Is there a gap in a qutrit chain with the move 02 ↔ 10?

Each site of an infinite chain has the states |0⟩, |1⟩, |2⟩, and H = Σhᵢ, where hᵢ acts on 2 consecutive sites as P₁, the projector on
P₁: 3|02⟩ − 2|10⟩
Bound Δ, the infimum of the positive spectrum over all finite defects and domain walls between zero-energy states.

All bounds are rounded outwards (lower ones down, upper ones up). The percentage after “at least” comes from the printed bounds, and is rounded down.

The moves conserve the count N(1) + N(2). Up to period 3, the repeating patterns on which no term acts are 0, 1, 2, 12, 012, 112 and 122.

Upper bounds. H maps a finite defect in such patterns only to other shapes and positions of it, and any positive level among these is at least Δ (z is the Bloch phase per step, tried at ±1). A search of hundreds of defects for low levels gave these examples:
- …000 1 000… and …000 2 000… form a closed class, which stays in place. On it 13H = [[4,−6], [−6,9]]. Here there is 1 zero mode, and the next level is 1.
- …000 11 000…, …000 102 000… and …000 22 000… form a closed class, which stays in place. On it 13H = [[4,−6,0], [−6,13,−6], [0,−6,9]]. Here there is 1 zero mode, and the next level is 7/13.
- …111 0 222… only hops, in steps of 1. On it 13H = 13 − 6z − 6z⁻¹. At z = 1 this is 1/13.

On 3 sites, h₁+h₂ splits the strings on which it acts into connected classes:
002 010 (and 3 more with this spectrum): [[9,−6], [−6,4]]/13, eigenvalues 0, 1
022 102 110: [[9,−6,0], [−6,13,−6], [0,−6,4]]/13, eigenvalues 0, 7/13, 19/13

On 4 sites, h₁+h₂+h₃ has these classes:
0002 0010 (and 11 more with this spectrum): [[9,−6], [−6,4]]/13, eigenvalues 0, 1
0022 0102 0110 (and 3 more with this spectrum): [[9,−6,0], [−6,13,−6], [0,−6,4]]/13, eigenvalues 0, 7/13, 19/13
0202 0210 1002 1010: [[18,−6,−6,0], [−6,13,0,−6], [−6,0,13,−6], [0,−6,−6,8]]/13, eigenvalues 0, 1 (×2), 2
0222 1022 1102 1110: [[9,−6,0,0], [−6,13,−6,0], [0,−6,13,−6], [0,0,−6,4]]/13, characteristic polynomial x(x − 1)(169x² − 338x + 97), eigenvalues 0, (13 − 6√2)/13, 1, (13 + 6√2)/13

Lower bounds. Let εₘ be the least nonzero level of m consecutive terms with open ends. Terms more than 1 apart commute, so their products are ≥ 0, and ‖h‖ ≤ 1. Squaring the block and adding its translates, as Knabe did, then gives Δ ≥ (mεₘ − 1)/(m − 1). A semidefinite program also finds a γ for which H² − γH splits into positive m-term pieces and positive distant products, so Δ ≥ γ.
m | largest matrix | εₘ ≥ | in the class of | Knabe | unknowns in the program | γ | seconds
2 | 3 | 7/13 | 022 | 1/13 | 1 | 1/13 | 0.01
3 | 4 | 0.3472 | 0222 | 0.0208 | – | not run | <0.01
4 | 6 | 0.2532 | 02222 | 0.00426 | – | not run | 0.01
5 | 9 | 0.2005 | 022222 | 0.000625 | – | not run | 0.03
6 | 12 | 0.1683 | 0222222 | 0.00196 | – | not run | 0.07
7 | 18 | 0.1471 | 02222222 | 0.00495 | – | not run | 0.1

A short certificate, checked exactly, is M = {h₁,h₂} + (6/13)h₁ + (6/13)h₂ ≥ 0, with h² = h. The anticommutators have total weight 1 at distance 1, as in H², and farther terms commute and have products ≥ 0. So the translates of M add up to at most H² − (1/13)H, and Δ ≥ 1/13. On each class of connected states on which a term acts, M is
002 010 (and 3 more with this spectrum): [[54,−36], [−36,24]]/169, eigenvalues 0, 6/13
022 102 110: [[54,−90,36], [−90,150,−60], [36,−60,24]]/169, eigenvalues 0 (×2), 228/169

The certificate meets the last defect's level, so Δ = 1/13 exactly. The level ε₇ exceeds Δ by at least 91%.